Weighted clusters for the spin-1/2 Heisenberg model on a modulated square lattice, J = (−0.5, 1, −0.3, 0.2)

Spins 1/2 sit on an infinite square lattice with a periodic pattern of couplings. Its 2D cell has two sites (A, B), and A(1,0) is A shifted by (1,0) cells. Each cell's four bonds form four symmetry classes:
class 1, J₁ = −0.5: A–A(1,0) (making chains)
class 2, J₂ = 1: A–B(0,−1) (making dimers)
class 3, J₃ = −0.3: B–B(1,0) (making chains)
class 4, J₄ = 0.2: A–B (making dimers)
H = Σ J Sᵢ·Sⱼ counts each bond once, with ħ = 1. Bound the ground-state energy per site, e.

Bounds are rounded outwards (lower ones down, upper ones up). Unless stated otherwise, gaps and percentages come from the printed numbers.

Let c₁, c₂, c₃, c₄ be the means of ⟨S·S⟩ over each class. Then e = −0.25 c₁ + 0.5 c₂ − 0.15 c₃ + 0.1 c₄. Adding angular momenta shows −c₁ ≥ −1/4 on a bond, c₂ ≥ −3/4 on a bond, −c₃ ≥ −1/4 on a bond and c₂ + c₄ ≥ −1 on a two-arm star (A, B, B(0,−1)). Multiplying by 0.25, 0.4, 0.15 and 0.1 and summing gives e ≥ −0.5000.

Any state bounds e from above. These repeat a unit along the given cell vectors, perhaps with commuting or disjoint gates on top, so that interval arithmetic can evaluate them on the infinite lattice.
optimized unit | repeated by | e ≤
two unentangled spins | (1,0) (0,1) | −0.25 + 10⁻⁶
two spins with 4 commuting gates exp(−iθSᶻSᶻ), one a bond, in local axes | (1,0) (0,1) | −0.3750
one 12-site cluster | (3,0) (0,2) | −0.3923
one 12-site cluster joined by three 4-site gates | (3,0) (1,2) | −0.3926

For Anderson's cluster bound, spread one cell's total couplings, −0.5 for c₁, 1 for c₂, −0.3 for c₃ and 0.2 for c₄, over the matching terms in a cluster, to make an operator W. Averaged over its symmetry copies, ⟨W⟩ = 2e in the ground state, so e ≥ λ/2 for its lowest eigenvalue λ. The weights can be tuned, and other terms added with weights that cancel over equivalent places, since neither changes that average. These are five of 35 clusters tried with tuned weights, each the best trade-off of bound and simplicity in its size range, except IV, picked as a weaker contrast:
I, A with its four neighbours and three further sites: A, B(0,−1), B, A(0,−1), A(1,0), A(−1,0), B(1,−1), B(−1,−1)
II, A with its four neighbours and four further sites: A, B(0,−1), B, A(0,−1), A(0,1), A(1,0), A(−1,0), B(1,−1), B(−1,−1)
III, a class-2 bond with its six neighbours and five further sites: A, B(0,−1), A(0,−1), B, A(0,1), A(1,0), A(−1,0), B(1,−1), B(−1,−1), A(1,−1), A(−1,−1), A(2,0), A(−2,0)
IV, A with its four neighbours and eight further sites: A, B(0,−1), B, A(0,−1), A(0,1), A(1,0), A(−1,0), B(1,−1), B(−1,−1), B(1,0), B(−1,0), B(2,0), B(−2,0)
V, a class-2 bond with its six neighbours and six further sites: A, B(0,−1), A(0,−1), B, A(0,1), A(1,0), A(−1,0), B(1,−1), B(−1,−1), B(0,−2), A(1,−1), A(−1,−1), A(2,0), A(−2,0)

The table has certified lower bounds on e, with the number of free weights in brackets. The gap is from a row's best bound to the best trial state's energy, relative to that energy's magnitude, 0.3926.
cluster | sites | bonds by class | equal weights | tuned weights | added pair terms | added four-site terms | gap | seconds
I | 8 | 2+3+2+2 | −0.4225 | −0.4108 (2) | −0.4108 (4) | none free | 4.6% | 0.2
II | 9 | 2+4+2+2 | −0.4223 | −0.4079 (3) | −0.4077 (7) | none free | 3.8% | 0.1
III | 13 | 6+4+2+4 | −0.4234 | −0.4052 (6) | −0.4034 (21) | not run | 2.8% | 2
IV | 13 | 2+4+6+4 | −0.4198 | −0.4077 (6) | −0.4048 (21) | not run | 3.1% | 2
V | 14 | 6+5+2+4 | −0.4139 | −0.4048 (7) | −0.4032 (27) | not run | 2.7% | 4
On V, tuned weights close 43% of the gap from −0.4139 and added pair terms 7.5%.

Number the sites of V from 1 to 14. Each row's terms share its weight evenly.
for | terms | equal weight | mean in a ground state of that W | tuned weight
c₁ | 1–6, 1–7 | −1/6 | 0.149 | −0.37
c₁ | 3–11, 3–12 | −1/6 | 0.146 | −0.01
c₁ | 6–13, 7–14 | −1/6 | 0.145 | −0.12
c₂ | 1–2 | 0.2 | −0.658 | 0.63
c₂ | 3–10 | 0.2 | −0.693 | 0.03
c₂ | 4–5 | 0.2 | −0.746 | 0.02
c₂ | 6–8, 7–9 | 0.4 | −0.663 | 0.32
c₃ | 2–8, 2–9 | −0.3 | 0.149 | −0.3
c₄ | 1–4 | 0.05 | −0.053 | 0.09
c₄ | 2–3 | 0.05 | −0.085 | 0.09
c₄ | 8–11, 9–12 | 0.1 | −0.181 | 0.02
Equal weights let c₂ be −0.746 on 4–5 but −0.658 on the equivalent 1–2. Tuning gives these two terms the weights 0.020 and 0.63, and both means become −0.693 in a mixture of the tuned W's lowest states. For total Sᶻ = 0, 1, 2, 3, 4, W's lowest levels are −0.8096, −0.8096, −0.8096, −0.7883, −0.7588, and no other sector goes below the least of them. With these rounded weights, interval Cholesky factorization proves W ≥ −0.8097, so e ≥ −0.4049. The table's −0.4048 comes from a separate certificate, with the weights tuned to seven decimals.

That optimum still tells apart operators that the lattice makes equivalent. Added terms equalize the sets (a) and (b) in turn, each the best of up to four tried, using five of the 20 further free weights.
set | added terms | mean just before its turn | weight
(a) | S·S on 1–11, 1–12 | 0.047 | −0.058
(a) | S·S on 3–6, 3–7 | 0.070 | 0.025
(a) | S·S on 5–6, 5–7 | 0.071 | 0.026
(a) | S·S on 11–13, 12–14 | 0.246 | 0.007
(b) | S·S on 1–13, 1–14 | 0.055 | −0.052
(b) | S·S on 6–7 | 0.074 | 0.048
(b) | S·S on 11–12 | 0.203 | 0.004
The eleven earlier weights are now −0.432, −0.025, −0.043, 0.823, 0.038, 0.016, 0.123, −0.3, 0.093, 0.1, 0.007. With this rounding, W ≥ −0.8072, so e ≥ −0.4036, a gain of 0.0013. With unrounded weights, the two steps bring 68% and 32% of the gain. The table's −0.4032 comes from a separate certificate, with all 27 free weights tuned to seven decimals.

The best lower bound is the table's entry for V with added pair terms, whose certificate isn't printed. So −0.4032 ≤ e ≤ −0.3926, which is 0.1426 to 0.1532 below the unentangled state's −0.25. Quantum Monte Carlo on 960 sites at temperature 1/40 gives an uncertified −0.4017 ± 0.0001, 14% of the way from the lower bound to the upper.
uncertified mean | optimum of cluster V | best trial state | difference × coefficient in e
c₁ | 0.1187 | 0.0734 | 0.0113
c₂ | −0.6972 | −0.7209 | −0.0119
c₃ | 0.1186 | 0.0733 | 0.0068
c₄ | −0.0711 | −0.0284 | 0.0043
The last column adds up to 0.0105, which differs from cluster V's gap of 0.0106 owing to rounding.

Retuning cluster III, without added terms, at other values of J₁ gives these bounds, beside its uncertified means:
J₁ | e ≥ | c₁ | c₂ | c₃ | c₄
−1.1 | −0.4506 | 0.17 | −0.63 | 0.17 | −0.14
−0.9 | −0.4339 | 0.16 | −0.65 | 0.16 | −0.12
−0.7 | −0.4186 | 0.14 | −0.67 | 0.14 | −0.11
−0.3 | −0.3940 | 0.10 | −0.71 | 0.10 | −0.08
−0.1 | −0.3852 | 0.07 | −0.73 | 0.07 | −0.06
0.3 | −0.3774 | −0.01 | −0.74 | −0.001 | −0.05
Used as a trial state at another J₁, the original ground state has energy e + (0.5 c₁)(J₁ + 0.5), which can't be below that row's bound. Since e ≤ −0.3926, J₁ = 0.3 gives c₁ ≥ (−0.3774 + 0.3926)/0.4 ≥ 0.038 and J₁ = −1.1 gives c₁ ≤ (−0.4506 + 0.3926)/(−0.3) ≤ 0.194.